Rabi-coupled bosons on the chain with third neighbours at filling 1

Each site of the infinite chain with third neighbours (short bonds join i to i + 1, and long bonds i to i + 3) holds any number of bosons a and b, with n = n_a + n_b. A site has 2 short bonds and 2 long bonds.
H = −Σ_short K_ij − ¼ Σ_long K_ij + Σ u_i, with K_ij = a_i†a_j + b_i†b_j + h.c. and u = 10n_a(n_a − 1) + 10n_b(n_b − 1) − ½(a†b + b†a).
Bound e, the lowest energy per site at mean density ⟨n⟩ = 1.

Bounds and percentage ranges are rounded outwards (lower ends down, upper ends up). Gaps and other percentages come from the printed numbers.

Anderson's bound writes H as a sum of overlapping cluster Hamiltonians h, each at least its lowest level. Single bonds need no chemical potential here. Each h conserves N = Σ n, so small N can be diagonalized (levels at or near the minimum are rounded down, to certified floors). For the tail of large N, h is bounded by a sum of one-site floors, since ±K_ij ≤ n_i + n_j, and minimizing over the composition, with a†b + b†a ≤ n, gives u ≥ 5n² − (21/2)n.
A short bond has h = −K₁₂ + 0.4(u₁ + u₂). On |b, b⟩, |a, b⟩, |a, a⟩, |b², 0⟩, |ab, 0⟩, |a², 0⟩ (symmetrized) it is [0, −0.2√2, 0, −2, 0, 0; −0.2√2, 0, −0.2√2, 0, −2, 0; 0, −0.2√2, 0, 0, 0, −2; −2, 0, 0, 8, −0.2√2, 0; 0, −2, 0, −0.2√2, 0, −0.2√2; 0, 0, −2, 0, −0.2√2, 8]. For N = 0…4 the lowest levels are 0, −1.2, −2.0768, −1.78, −0.999. For whole n the floor is 2n² − 5.2n ≥ 5n − 12.6 on each end, so h ≥ 5N − 25.2, which is at least −0.2 from N = 5 on.
A long bond has 1/4 times the h of a short bond.
So e ≥ −2.0768 − 0.5192 ≥ −2.596.

Trial states bound e from above. The best Gutzwiller product of one-site states that was found has probabilities P(0), P(1), … ≈ 0.236, 0.533, 0.227, 0.004, <0.001, … with |⟨a⟩| = 0.57 and |⟨b⟩| = 0.57. From its unrounded amplitudes, on-site energy −0.118 and hopping −1.629 give e ≤ −1.747. Products of clusters of 2 sites, holding 1/2 of the short bonds, give −1.805. Matrix-product states of bond dimension 2, 4, 8 and 12 give −1.837, −1.893, −1.903 and −1.905.

In the table, a cluster's bonds first have equal weights within a class, each with its share of its ends. Then each u, n and bond gets its own weight. The chemical potential is optimized for every entry. Sectors up to the listed N are certified one by one, on symmetric states, which hold the lowest level by Perron–Frobenius. A star is all the bonds at one site. An asterisk means that the tail's floor is reached, so a higher N could do better. Gaps from the reweighted bounds to −1.905 are relative to T = 1.79, the size of the hopping energy in the matrix-product state.
clusters | sites | N ≤ | states in the largest sector | e ≥ (equal) | e ≥ (reweighted) | gap | seconds
bonds | 2, 2 | 18 | 670 | −2.596 | −2.596 | 39% | 0.7
pairs of adjacent bonds of one class | 3, 3 | 8 | 671 | −2.188 | −2.184 | 16% | 0.4
4-rings | 4, 4 | 10 | 9752 | −2.125 | −2.089 | 10% | 2
4 consecutive sites | 4 | 10 | 9752 | −2.091 | −2.089 | 10% | 1
stars | 5 | 13 | 138644 | −2.037 | −2.035* | 7.3% | 63

For the stars, leaving the weights of n or of u unoptimized gives −2.036 or −2.037. With all weights free, also making equivalent sites agree on every P(n) up to n = 4 gives −2.032. Thus −2.032 ≤ e ≤ −1.905, and the Gutzwiller bound is too high by 8.8% to 16% of T.

With the hopping scaled by s, using reweighted 4 consecutive sites:
s | e ≥ | Gutzwiller e ≤
1/4 | −0.725 | −0.641
1/2 | −1.144 | −0.978
3/4 | −1.605 | −1.350
5/4 | −2.591 | −2.164
3/2 | −3.107 | −2.601
2 | −4.173 | −3.526
As e is concave in s, the true hopping energy at s = 1 is at least (−4.173 + 1.905)/1 = −2.268 and at most (−1.905 + 0.725)/0.75 < −1.573.